A Delsarte–Yudin test of the axes through the roots of E₆ as a ground state of (1 − r²)⁴ on ℝP⁵

N = 36 undirected axes in ℝ⁶ act as classical particles. Two at an angle θ have the distance r = sin θ. The energy E sums (1 − r²)⁴ over all 630 pairs, and E₀ is its minimum. The candidate is the axes through the roots of E₆, normalized.

The bounds from lower degrees are rounded down.

The Coxeter number is 12, so there are 6 × 12 roots. Each has its negative, 2 × 12 − 4 = 20 roots at 60°, as many at 120°, and the rest at 90°. Opposite points share an axis, so the counts at ± each inner product are added and halved.

With t = cos²θ, a pair has f(t) = t⁴. The zonal polynomials of ℝP⁵ are P₁ = (6t − 1)/5, P₂ = (80t² − 48t + 3)/35, P₃ = (112t³ − 120t² + 30t − 1)/21, … Decimals are calculated from unrounded values, and then rounded.
t | partners n | f | P₁ | P₂ | P₃
0 | 15 | 0 | −1/5 | 3/35 | −1/21
1/4 | 20 | 1/256 | 1/10 | −4/35 | 1/28
So E/N = ½ Σ n f = 5/128. The candidate's structure factors S_k = 1 + Σ n P_k are S₁ = 0, S₂ = 0, S₃ = 1, so it's a 2-design. Any configuration's S_k are sums of squares, and for h = Σ c_k P_k,
2E/N = 36c₀ − h(1) + Σ n (f − h) + Σ_(k≥1) c_k S_k.
A bound needs h ≤ f and c₁, c₂, … ≥ 0.

Equality needs h to touch f at each of the candidate's values of t, tangentially except at 0. That takes degree 2, which the design's strength covers. The divided differences of f at 0, 1/4, 1/4 are
order 0: 0, 1/256, 1/256
order 1: 1/64, 1/16
order 2: 3/16
Newton's products expand as
t = 1/6 + (5/6) P₁
t(t − 1/4) = 1/48 + (7/24) P₁ + (7/16) P₂
So h = 5/768 + (13/192) P₁ + (21/256) P₂. The slack f − h = (1/2)t(t − 1/4)²(1 + 2t) is nonnegative on [0, 1).

Hence E₀/N ≥ (36c₀ − h(1))/2 = (36 × 5/768 − 5/32)/2. Both slack sums vanish exactly on the candidate, so it is a ground state, and E₀/N = 0.0390625 exactly. Newton's products have no negative coefficient on P₁, P₂, …, so the proof works for every f with nonnegative derivatives: the candidate is universally optimal in Cohn and Kumar's sense.

Lower degrees give 0.007 (degree 1, contacts at 0.143).